Cutting a hexagonal prism into fragments: lower bounds in the Hubbard model

The 12 sites have one orbital each, and the 18 bonds are 1–2–3–4–5–6, 7–8–9–10–11–12, 1–6, 1–7, 2–8, 3–9, 4–10, 5–11, 6–12 and 7–12. The Hamiltonian is H = −t Σ hᵢⱼ + U Σ nᵢ↑nᵢ↓, where hᵢⱼ = Σσ (c†ᵢσ cⱼσ + h.c.) hops along a bond. Here t = 1 and U = 8, so energies are in units of t.

We bound E₀, the lowest energy of this finite lattice model with 11 electrons, using interacting pieces of at most six sites.

Bounds are rounded outwards (lower ones down, upper ones up), unless marked “about”. Gaps and percentages come from the printed numbers.

From above, the best determinant found gives −5.296 and a Lanczos vector of spin 1/2 over 731,808 determinants gives E₀ ≤ −6.688, with a hopping energy of −10.3. For a lower bound, put xᵢ = nᵢ − 1 and qᵢ = xᵢ²/2. Since Σxᵢ = −1, the on-site terms equal 8Σqᵢ − 4, and any multiple μ(Σxᵢ + 1) can be subtracted. If H is cut into pieces, E₀ is at least the sum of their lowest eigenvalues, each taken over all electron numbers N and spins S (Anderson's bound).

Start with the bonds. Each term is shared equally among those of the 18 pieces that contain it. Here μ = −4.2, which leaves a constant of 0.2. Like pieces share a row.

piece | how many | N, S | energy ≥
−h₁₂ + (8/3)(q₁ + q₂) + 1.4(x₁ + x₂) | 18 | 2, 0 | −1.071

So E₀ ≥ 0.2 − 18×1.071 = −19.078.

The next table tunes the shares, then adds a free-electron piece that spans the whole graph (its minimum is −Σ|one-electron levels|), and then lets overlapping pieces trade terms Sᵢ·Sⱼ, xᵢxⱼ and longer hops that cancel in the sum. Each entry has its own tuned μ.

pieces | how many | sites in each | equal | tuned | free piece | trades | gap/hopping energy | seconds
bonds | 18 | 2 | −19.06 | −19.06 | −14.03 | −14.03 | 71% | 0.1
stars (a site and its neighbours) | 12 | 4 | −11.27 | −10.05 | −10.05 | −10.05 | 33% | 0.2
connected triples | 36 | 3 | −13.64 | −13.15 | −12.38 | −11.97 | 51% | 0.2
squares | 6 | 4 | −11.41 | −11.41 | −11.30 | −11.24 | 44% | 0.2
connected sets of four | 66 | 4 | −12.47 | −9.88 | −9.88 | −9.60 | 28% | 1.0
fused squares (joined in pairs where they share a bond) | 6 | 6 | −8.86 | −8.45 | −8.45 | −8.34 | 16% | 2.2
bonds with all their neighbours | 18 | 6 | −9.29 | −8.43 | −8.43 | −8.32 | 16% | 7.9

For the bonds with all their neighbours, the three steps remove 33%, 0% and 4% of the equal shares' gap. Without the free piece, the tuned bonds do worse than simply dropping U, which gives about −16.00.

Here is a whole certificate on the bonds with all their neighbours, with the shares from the column “tuned” rounded. Here μ = −2.37, which leaves a constant of −1.63. Copies are images under the symmetries of H. A piece's slack is its mean in the symmetry-averaged trial state less its bound.

piece | copies | N, S | energy ≥ | slack
−0.07(h₁₂ + h₃₄) − 0.13h₂₃ − 0.05(h₂₈ + h₃₉) − 0.03h₈₉ + 0.19(q₁ + q₄) + 0.82(q₂ + q₃) + 0.15(q₈ + q₉) + 0.07(x₁ + x₄) + 0.22(x₂ + x₃) + 0.05(x₈ + x₉) | 12 | 5, 1/2 | −0.155 | 0.047
−0.35(h₁₂ + h₂₃ + h₇₈ + h₈₉) − 0.17(h₁₇ + h₃₉) − 0.46h₂₈ + 1.28(q₁ + q₃ + q₇ + q₉) + 3.12(q₂ + q₈) + 0.42(x₁ + x₃ + x₇ + x₉) + 0.85(x₂ + x₈) | 6 | 5, 1/2 | −0.829 | 0.203

So E₀ ≥ −1.63 − 12×0.155 − 6×0.829 = −8.464. The slacks of all copies add up to 1.782, which is this certificate's gap up to rounding, and 68% of that lies in the piece on {1, 2, 3, 7, 8, 9} and its images. The best entry in the table of all the cuts gives −8.32 ≤ E₀ ≤ −6.688.